Testing whether energies add for a quadratic-plus-quartic potential on the line

(a) A particle on the line has H = −d²/dx² + V with V = 4x⁴ − x² (ħ²/2m = 1). E₀ is its lowest energy. The ground state has no node, so work among even states. By symmetry all formulas are written for x > 0. Let e₁ and e₂ be the corresponding energies with V replaced by V₁ = 2x⁴ − x² and by V₂ = 2x⁴. Prove or refute the claim E₀ ≥ e₁ + e₂.
(b) A particle on the line has H = −d²/dx² + V with V = 4x⁴ − x² (ħ²/2m = 1). E₀ is its lowest energy among odd states. Writing ψ = xf(|x|) makes f a radial function in 3 dimensions, with ∇²f = f″ + 2f′/x and weight x². Below, x stands for |x|. Let e₁ and e₂ be the corresponding energies with V replaced by V₁ = 2x⁴ − x² and by V₂ = 2x⁴. Prove or refute the claim E₀ ≥ e₁ + e₂.

Bounds are rounded outwards (lower ones down, upper ones up). Percentages and bounds on e₁ + e₂ come from the rounded numbers as printed.

(a) Adding the two Hamiltonians counts the kinetic energy twice, so the claim is not automatic. For real W(x), integrating ‖ψ′ + Wψ‖² by parts gives H = A†A + U, with A = d/dx + W and U = V + W′ − W² (W(0) = 0 leaves no boundary term). As A†A ≥ 0, H ≥ inf U, and a number lies under U if the difference can be written with no negative term.

For V₁. With W = bx² + ax, U = (2 − b²)x⁴ − 2abx³ − (a² + 1)x² + 2bx + a, and inf U is largest near a = 0.853 and b = 0.617. For W = 4x²/5 + 4x/5,
  W′ = 8x/5 + 4/5 and W² = 16x⁴/25 + 32x³/25 + 16x²/25
  U = 34x⁴/25 − 32x³/25 − 41x²/25 + 8x/5 + 4/5
  U − 4/5 = 34x⁴/25 − 32x³/25 − 41x²/25 + 8x/5 = x(x − 1)²(34x/25 + 27/20) + (9/100)x(x − 5/3)² ≥ 0
so e₁ ≥ 4/5 = 0.8.

For V₂. With W = bx² + ax, U = (2 − b²)x⁴ − 2abx³ − a²x² + 2bx + a, and inf U is largest near a = 1.19 and b = 0.500. For W = 2x²/5 + 6x/5,
  W′ = 4x/5 + 6/5 and W² = 4x⁴/25 + 24x³/25 + 36x²/25
  U = 46x⁴/25 − 24x³/25 − 36x²/25 + 4x/5 + 6/5
  U − 9/8 = (x − 3/4)²(46x²/25 + 16x/9 + 2/15) + x³/45 + 7x²/120 ≥ 0
so e₂ ≥ 9/8 > 1.12.

For V. The state ψ = e^(−ax²/2) has ⟨xⁿ⁺²⟩/⟨xⁿ⟩ = (n + 1)/(2a), and kinetic energy a/2. So ⟨H⟩ = a/2 + 3/a² − 1/(2a), which has a minimum near a = 2.14, and a = 2 gives E₀ ≤ 1 + 3/4 − 1/4 = 3/2 = 1.5.

So E₀ ≤ 1.50 < 1.92 ≤ e₁ + e₂, and the claim is false. Numerically (uncertified) e₁ ≈ 1.030, e₂ ≈ 1.336 and E₀ ≈ 1.446, so the sum is off by 61% of the zero-point energy (1.51).

(b) For real W(x), integrating ‖f′ + Wf‖² by parts gives H = A†A + U, with A = d/dx + W and U = V + div W − W², where div W = W′ + 2W/x (it is enough to treat f that vanish near x = 0).

For V₁. With W = ax, U = 2x⁴ − (a² + 1)x² + 3a, and inf U is largest near a = 1.64. For W = 3x/2,
  div W = 9/2 and W² = 9x²/4
  U = 2x⁴ − 13x²/4 + 9/2
  U − 19/6 = 2x⁴ − 13x²/4 + 4/3 = 2(x² − 13/16)² + 5/384 ≥ 0
so e₁ ≥ 19/6 > 3.16.

For V₂. With W = ax, U = 2x⁴ − a²x² + 3a, and inf U is largest near a = 1.82. For W = 2x,
  div W = 6 and W² = 4x²
  U = 2x⁴ − 4x² + 6
  U − 4 = 2x⁴ − 4x² + 2 = 2(x² − 1)² ≥ 0
so e₂ ≥ 4.

For V. The state f = e^(−ax²/2) has ⟨xⁿ⁺²⟩/⟨xⁿ⟩ = (n + 3)/(2a), and kinetic energy 3a/2. So ⟨H⟩ = 3a/2 + 15/a² − 3/(2a), which has a minimum near a = 2.59, and a = 5/2 gives E₀ ≤ 15/4 + 12/5 − 3/5 = 111/20 = 5.55.

So E₀ ≤ 5.55 < 7.16 ≤ e₁ + e₂, and the claim is false. Numerically (uncertified) e₁ ≈ 4.041, e₂ ≈ 4.787 and E₀ ≈ 5.449, so the sum is off by 61% of the height above the bottom of the well (5.51).